Blume–Capel model on the stretched triangular lattice, with J₁, J₂, J₃, J₄, J₅ and D

The infinite stretched triangular lattice consists of the integer points (x, y) with x + y even, with metric R² = x² + 5y². Each site has a spin S = 0 or ±1, and H = Σ J SᵢSⱼ + Σ D Sᵢ², counting each pair once, with couplings labelled by symmetry class.

class | R² | example | pairs per site
1 | 4 | (0,0) to (2,0) | 1
2 | 6 | (0,0) to (1,1) | 2
3 | 14 | (0,0) to (3,1) | 2
4 | 16 | (0,0) to (4,0) | 1
5 | 20 | (0,0) to (0,2) | 1

Bound the ground-state energy per site, E₀, for (J₁, J₂, J₃, J₄, J₅, D) = (8, 6, 1, 4, −2, 1), (20, 4, 7, 8, 18, 28), (4, 2, 2, 1, −4, −1) and (−6, −3, 3, 5, −2, 1).

With spatial averages Q = ⟨S²⟩ and C = ⟨SᵢSⱼ⟩, the energy per site is E = J₁C₁ + 2J₂C₂ + 2J₃C₃ + J₄C₄ + J₅C₅ + DQ. An inequality that holds in every state of a small cluster can be averaged over all the cluster's symmetry images. That makes it a linear constraint on these moments in any configuration, periodic or not. Below, a, b, c, … are the values on a cluster's sites, in order, and brackets give the classes of their pairs. Each step adds a constraint that the last optimum violates, and minimizes E again. The steps were picked from a wider search, with the final certificate known.

For (8, 6, 1, 4, −2, 1), E = Q + 8C₁ + 12C₂ + 2C₃ + 4C₄ − 2C₅. Term by term, E ≥ −28 at the moments (Q, C₁, C₂, C₃, C₄, C₅) = (0, −1, −1, −1, −1, 1).
On the pair a (0,0), b (0,2) [in class 5], the integer N = a−b has ⟨N⟩ = 0 and ⟨N²⟩ = 2Q − 2C₅, so N(N−1) ≥ 0 gives L₁ = Q − C₅ ≥ 0. It was −1 at the last optimum; now linear programming gives E ≥ −27 at (1, −1, −1, −1, −1, 1).
On the triangle a (0,0), b (2,0), c (1,1) [ab in class 1; ac, bc in 2], ab + ac + bc ≥ −1 in all 3³ states, so L₂ = 1 + C₁ + 2C₂ ≥ 0. It was −2; now E ≥ −15 at (1, −1, 0, −1, −1, 1).
On (0,0), (4,0), (1,1) [ac in 2; bc in 3; ab in 4], ab + ac + bc ≥ −1 in all 3³ states, so L₃ = 1 + C₂ + C₃ + C₄ ≥ 0. It was −1; now E ≥ −13 at (1, −1, 0, 0, −1, 1).
On (−2,0), (0,0), (2,0) [ab, bc in 1; ac in 4], ab + ac + bc ≥ −1 in all 3³ states, so L₄ = 1 + 2C₁ + C₄ ≥ 0. It was −2; now E ≥ −10 at (1, 0, −1/2, 1/2, −1, 1).
The certificate is E + 10 = L₁ + 5L₂ + 2L₃ + (3/2)L₄ + (1/2)(1 + C₄) + (1 − C₅), in which no term is negative. From above, a search of periodic cells suggests S = −1 where x ≡ 0, 1, 3, 6 mod 8; otherwise S = +1 (8-site cell). Per cell SᵢSⱼ sums to 0 over 8, −8 over 16, 8 over 16, −8 over 8 and 8 over 8 pairs, which matches the optimum, so E₀ = −10.
Relative to the ordering energy (a uniformly random configuration’s energy minus this one’s), 2/3 + 10 = 32/3, the gap went 169%, 159%, 47%, 28%, 0, and dropping one constraint reopens it to 9.4% (L₁), 84% (L₂), 28% (L₃) or 28% (L₄). For general couplings the multipliers are D on L₁, J₂ − J₃ on L₂, 2J₃ on L₃, (J₁ − J₂ + J₃)/2 on L₄, (J₂ + 2J₄ − J₁ − 5J₃)/2 on (1 + C₄) and −J₅ − D on (1 − C₅). Varying J₄ alone, the proof holds for J₄ ≥ 7/2.

For (20, 4, 7, 8, 18, 28), E = 28Q + 20C₁ + 8C₂ + 14C₃ + 8C₄ + 18C₅. With L₁ to L₄, E ≥ −44 at (0, −1, 0, −1, 1, −1).
On (0,0), (2,0) [in class 1], a² + b² + 2ab ≥ 0 in all 3² states, so L₅ = Q + C₁ ≥ 0. It was −1; now E ≥ −32 at (0, 0, −1/2, −1, 1/2, −1).
On the sites of L₁, a² + b² + 2ab ≥ 0 in all 3² states, so L₆ = Q + C₅ ≥ 0. It was −1; now E ≥ −20 at (3/5, −3/5, −1/5, −1, 1/5, −3/5).
On (0,0), (3,1), (0,2) [ab, bc in 3; ac in 5], a² + c² + ab + 2ac + bc ≥ 0 in all 3³ states, so L₇ = Q + C₃ + C₅ ≥ 0. It was −1; now E ≥ −10 at (1/5, −1/5, −2/5, 0, −3/5, −1/5).
On the sites of L₄, a² + 2b² + c² + 3ab + 2ac + 3bc ≥ 0 in all 3³ states, so L₈ = 2Q + 3C₁ + C₄ ≥ 0. It was −4/5; now E ≥ −6 at (3/5, −1/5, −2/5, 0, −3/5, −3/5).
On (0,0), (1,1), (0,2) [ab, bc in 2; ac in 5], a² + c² + ab + 2ac + bc ≥ 0 in all 3³ states, so L₉ = Q + C₂ + C₅ ≥ 0. It was −2/5; now E ≥ −4 at (2/3, −1/3, −1/3, −1/3, −1/3, −1/3).
On a (1,−1), b (−2,0), c (0,0), d (2,0), e (1,1), add these lines, whose means follow the arrows:
  a² + b² + c² + e² → 4Q
  2bc + cd → 3C₁
  2(ac + ce) + ad + de → 6C₂
  2(ab + be) → 4C₃
  bd → C₄
  2ae → 2C₅
Over 3⁵ states the least sum is 0, so L₁₀ = 4Q + 3C₁ + 6C₂ + 4C₃ + C₄ + 2C₅ ≥ 0. It was −8/3; now E ≥ −3 at (1/2, 0, 0, 0, −1, −1/2).
On the sites of L₄, a² + c² + ab + 2ac + bc ≥ 0 in all 3³ states, so L₁₁ = Q + C₁ + C₄ ≥ 0. It was −1/2; now E ≥ −8/3 at (2/3, −1/3, 0, 0, −1/3, −2/3).
The certificate is E + 8/3 = (8/3)L₄ + (20/3)L₆ + (26/3)L₇ + (10/3)L₈ + (4/3)L₁₀ + (2/3)L₁₁. Take S = −1 where 2x + 3y ≡ 0, 2, 5, 7 mod 12; S = +1 for 1, 6, 8, 11; otherwise S = 0 (12-site cell). Per cell SᵢSⱼ sums to −4 over 12, 0 over 24, 0 over 24, −4 over 12 and −8 over 12 pairs, which matches the optimum, so E₀ = −8/3.
Relative to the ordering energy, 56/3 + 8/3 = 64/3, the gap went 194%, 138%, 81%, 34%, 16%, 6.3%, 1.6%, 0, and dropping one constraint reopens it to 6.3% (L₄), 41% (L₇), 7.8% (L₈), 6.3% (L₁₀) or 1.6% (L₁₁). Dropping just L₆ costs nothing. The simpler choice of S = −1 where x − y ≡ 0 mod 4; otherwise S = +1 (2-site cell) has moments (1, −1, 0, 0, 1, −1), so the certificate's nonzero term is L₁₁ = 1, and it lies (2/3)·1 = 2/3 above the lower bound.

For (4, 2, 2, 1, −4, −1), E = −Q + 4C₁ + 4C₂ + 4C₃ + C₄ − 4C₅. With L₁ to L₁₁, E ≥ −12 at (1, −1, 0, −1, 1, 1).
On (−2,0), (0,0), (1,1) [ab in 1; bc in 2; ac in 3], ab + ac + bc ≥ −1 in all 3³ states, so L₁₂ = 1 + C₁ + C₂ + C₃ ≥ 0. It was −1; now E ≥ −28/3 at (1, −1/3, −1/3, −1/3, −1/3, 1).
The certificate is E + 28/3 = (2/3)L₃ + (1/3)L₄ + (10/3)L₁₂ + (1 − Q) + 4(1 − C₅). Take S = −1 where x ≡ 0, 1, 2 mod 6; otherwise S = +1 (6-site cell). Per cell SᵢSⱼ sums to −2 over 6, 4 over 12, −12 over 12, −2 over 6 and 6 over 6 pairs, and the moments are (1, −1/3, 1/3, −1, −1/3, 1), so E₀ = −28/3.
Relative to the ordering energy, −2/3 + 28/3 = 26/3, the gap went 31%, 0, and dropping one constraint reopens it to 7.7% (L₃), 1.9% (L₄) or 31% (L₁₂). The simpler choice of S = −1 where x ≡ 0, 1 mod 4; otherwise S = +1 (4-site cell) has moments (1, −1, 0, 0, 1, 1), so the certificate's nonzero term is L₃ = 2, and it lies (2/3)·2 = 4/3 above the lower bound.

For (−6, −3, 3, 5, −2, 1), E = Q − 6C₁ − 6C₂ + 6C₃ + 5C₄ − 2C₅. With L₁ to L₁₂, E ≥ −24 at (1, 1, 1, −1, −1, 1).
On the sites of L₁₂, (2b−a−c)(2b−a−c−1) ≥ 0 gives L₁₃ = 3Q − 2C₁ − 2C₂ + C₃ ≥ 0. It was −2; now E ≥ −18 at (1, 0, 1, −1, −1, 1).
On the sites of L₁₂, −ab + ac − bc ≥ −1 in all 3³ states, so L₁₄ = 1 − C₁ − C₂ + C₃ ≥ 0. It was −1; now E ≥ −12 at (1, 1, 1, 1, −1, 1).
The certificate is E + 12 = L₁ + 6L₁₄ + 5(1 + C₄) + (1 − C₅). Take S = −1 where x ≡ 0, 1, 2, 3 mod 8; otherwise S = +1 (8-site cell). Per cell SᵢSⱼ sums to 0 over 8, 8 over 16, −8 over 16, −8 over 8 and 8 over 8 pairs, and the moments are (1, 0, 1/2, −1/2, −1, 1), so E₀ = −12.
Relative to the ordering energy, 2/3 + 12 = 38/3, the gap went 95%, 47%, 0, and dropping one constraint reopens it to 3.4% (L₁) or 47% (L₁₄). The simpler choice of S = −1 where x − y ≡ 0, 2 mod 8; otherwise S = +1 (4-site cell) has moments (1, 0, 1/2, −1/2, −1, 0), so the certificate's nonzero terms are L₁ = 1 and 1 − C₅ = 1, and it lies 1 + 1 = 2 above the lower bound.

The searches whose results were kept took 0.2 s.